H in a magnetic field of 0.8 and in a cavity of radius 5, m = −1: finding a lower bound with a short, complete proof

An electron moves at distance r from a charge 1 fixed at the origin, and at distance ρ from the z axis. A magnetic field of strength 0.8 is parallel to z. In the symmetric gauge, and with spin left out, it adds 0.8²/8 times the squared distance from the axis, and 0.8/2 times the angular momentum about it. A hard wall confines it to r ≤ 5. E is the lowest level with angular momentum −1 about the z axis. In atomic units
  H = −∇²/2 + V, with V = −1/r − 2/5 + 2ρ²/25.
A large variational calculation gives a computed E, which guides the searches but is not used in the proofs. The task is to prove a lower bound without a basis set, and to find an upper bound.

The configurations are 0 ≤ ρ ≤ r ≤ 5. The lowest state is unique and has no nodes beyond those that its symmetry forces, so it is χ times a function of r and ρ, where χ = x − iy. As ∇²χ = 0, ∇²(χf) = χΔf, where Δf = ∇²f + 2∇χ·∇f/χ. Then
  |∇r|² = 1, |∇ρ|² = 1, ∇r·∇ρ = ρ/r, Δr = 4/r, Δρ = 3/ρ.

The local energy of φ = χ exp(−S) is
  W = Hφ/φ = V + ΔS/2 − |∇S|²/2.
For any state ψ of this form, integration by parts gives ⟨ψ|H − W|ψ⟩ = ∫|∇ψ − ψ∇φ/φ|²/2 ≥ 0, so E ≥ inf W (Barta's inequality). Here S must be finite inside the region. It may have cusps, but no kink across a surface, which would add a delta function to W. To be checked by hand, the proof must be short, so allow at most 20 terms in the numerator of W minus a constant, as one fraction in r and ρ. Limits are for ε → 0⁺. Proved bounds are rounded outwards.

A beam search adds simple terms to S one at a time, within that limit, with constants sized from the variational calculation. At each step it keeps up to three forms of S, judged by their gap to the computed E and the length of the numerator, and in all it tries about 35. The steps below retrace the start of the winning form, and show in hindsight that all but the last fall short of the final bound. Each new term is compared with others that are picked afterwards, from those that do clearly worse, or from the best few of those that are too long for the search.

Start with S = αr + β ln(25 − r²), for which
  W = (2α − 1)/r − 2/5 + 2ρ²/25 − 5β/(25 − r²) − 2βr²/(25 − r²)² − (α − 2βr/(25 − r²))²/2.
A search over simple configurations finds a few that bound inf W from above.
  At r = 2, ρ = 0 (along the axis), W is W₁ = −α²/2 + 4αβ/21 − 8β²/441 + α − 113β/441 − 9/10.
  At r = 4, ρ = 2 (at 30° to the axis), W is W₂ = −α²/2 + 8αβ/9 − 32β²/81 + α/2 − 77β/81 − 33/100.
So inf W ≤ 3W₁/4 + W₂/4 = −α²/2 + 23αβ/63 − 446β²/3969 + 7α/8 − 1706β/3969 − 303/400, which is concave. Whatever the coefficients, that is at most −0.3.

Some candidates for a term γf, with all the coefficients optimized (computed):
  f | terms in the numerator | best γ | inf W
  r²ρ²/(3 + r²) | 31 | 0.13 | −0.12
  ρ² | 12 | 0.099 | −0.05
  ρ⁴ | 17 | no gain (meaning under about 1% of what is left to gain)
  ρ²/r | 16 | 0.26 | −0.19
  ρ⁶ | 20 | no gain
  ρ | 17 | 0.29 | −0.13
The winning form has f = ρ², for which Δf = 8, so that S = αr + β ln(25 − r²) + γρ².
The winning form has one more term, ln(5 + r), which raises inf W to about −0.037 (computed). But no short proof is found beyond this step, so stop here.
This step's optimum has α ≈ 0.571, β ≈ −0.606 and γ ≈ 0.0986, and gives inf W ≈ −0.047. To leave room to round the coefficients, aim for E ≥ −0.05. No short proof of that is found, nor of E ≥ −0.06, so settle for E ≥ −0.08. The best bound proved along the way is E ≥ −0.05, with S = 11r/20 − 3 ln(25 − r²)/5 + ρ²/10, but its proof is not short enough to check by hand.

Round the coefficients to fractions one at a time, optimizing the rest again. Repeat with larger denominators, and keep the shortest proof found. With S = 3r/5 − 14 ln(25 − r²)/25 + ρ²/10,
  ∂S/∂r = 3/5 + 28r/(25(25 − r²)) = (375 + 28r − 15r²)/(25(25 − r²))
  ∂S/∂ρ = ρ/5
  ΔS = 12/(5r) + 4/5 + 28/(5(25 − r²)) + 56r²/(25(25 − r²)²)
Multiply W + 0.08 by D = 1250r(25 − r²)², which is positive, one part at a time:
  D(V + 0.08) = −781250 − 250000r + 62500r² + 20000r³ + 62500rρ² − 1250r⁴ − 400r⁵ − 5000r³ρ² + 100r⁵ρ²
  DΔS/2 = 937500 + 400000r − 75000r² − 27100r³ + 1500r⁴ + 500r⁵
  D|∇S|²/2 = r(375 + 28r − 15r²)² + 10ρ²(25 − r²)(375 + 28r − 15r²) + 25rρ²(25 − r²)²
    = 140625r + 21000r² + 93750ρ² − 10466r³ + 22625rρ² − 840r⁴ − 7500r²ρ² + 225r⁵ − 1530r³ρ² + 150r⁴ρ² + 25r⁵ρ²
  N = D(W + 0.08) = 156250 + 9375r − 33500r² − 93750ρ² + 3366r³ + 39875rρ² + 1090r⁴ + 7500r²ρ² − 125r⁵ − 3470r³ρ² − 150r⁴ρ² + 75r⁵ρ²
Put r = 5 − 5v and ρ = 5w − 5vw, with 0 ≤ v ≤ 1 and 0 ≤ w ≤ 1. Then
  N = 77000 − 406000v + 606000v² + 760500v³ − 1750000vw² − 1271875v⁴ + 20187500v²w² + 390625v⁵ − 73500000v³w² + 120390625v⁴w² − 98140625v⁵w² + 38671875v⁶w² − 5859375v⁷w²
    = 125(1 − w²)N₁ + 125w²N₂
  N₁ = 616 − 3248v + 4848v² + 6084v³ − 10175v⁴ + 3125v⁵ = 504(1 − 3v)²(1 − v²) + 8(1 − v)²(14 + 375v³) + 704v² + 60v³ + 361v⁴ + 125v⁵
  N₂ = 616 − 17248v + 166348v² − 581916v³ + 952950v⁴ − 782000v⁵ + 309375v⁶ − 46875v⁷
    = (1 − v)²(4 − 52v + 69v²)²(77 + v²)/2 + 1700v²(1 − 2v²)²(1 − v²) + v³(1 − v)(4500 + 5380v³ + 10933v⁴)/5 + 66061v²(1 − v)⁶/10 + 299v²/10 + 243v³/5 + 47v⁵ + 2249v⁶/2
In the final forms, every term is a product of squares and of factors that are nonnegative in the allowed ranges, so W ≥ −0.08 everywhere, and E ≥ −0.08.

For an upper bound, try ψ = χP, with P equal to (25 − r²) times a polynomial. With the parameters optimized (computed), a constant polynomial gives 0.4491. Add up to three more terms, one at a time, for as long as each closes at least 5% of the gap to the computed E and leaves the working short.
For the first of them, eight candidates are tried. The best, and a few of those that do clearly worse, would give:
  ρ⁴: 0.2586
  ρ²: 0.1598
  r²: 0.1662
  r: 0.1056
Keep r.
The other seven are tried for the next term, and are listed in the same way:
  r² − ρ²: 0.0879
  r³: 0.0228
  r²: 0.0142
  ρ²: 0.1052
Keep r².
The other six are tried for the next term, and are listed in the same way:
  rρ²: 0.0087
  ρ⁴: 0.0102
  ρ²: 0.0073
Keep ρ².

Take S = 0 and P = (148 − 64r + 8r² − ρ²)(25 − r²). By the variational principle E ≤ ⟨WP² + |∇P|²/2⟩/⟨P²⟩, where ⟨X⟩ is the mean of X with weight |χ|². Here
  W = V + ΔS/2 − |∇S|²/2 = −1/r − 2/5 + 2ρ²/25
  P² = 13690000 − 11840000r + 2944800r² − 185000ρ² + 307200r³ + 80000rρ² − 261296r⁴ + 4800r²ρ² + 625ρ⁴ + 32256r⁵ − 6400r³ρ² + 3264r⁶ + 504r⁴ρ² − 50r²ρ⁴ − 1024r⁷ + 128r⁵ρ² + 64r⁸ − 16r⁶ρ² + r⁴ρ⁴
  |∇P|²/2 = 1280000 − 166400r + 80000ρ²/r − 301792r² − 3950ρ² + 71168r³ − 16000rρ² + 15104r⁴ + 1916r²ρ² − 100ρ⁴ − 6144r⁵ + 768r³ρ² + 512r⁶ − 126r⁴ρ² + 6r²ρ⁴
Averaged over directions with weight |χ|², ρ² → 4r²/5, ρ⁴ → 24r⁴/35 and ρ⁶ → 64r⁶/105. The radial integral has the weight r⁴, with r from 0 to 5. Every integrand is then a polynomial.
With the exact means, ⟨P²⟩ ≈ 51170 and ⟨WP² + |∇P|²/2⟩ ≈ 408.9, which proves E ≤ 0.0080.

Together, −0.08 ≤ E ≤ 0.0080, a window of 0.088.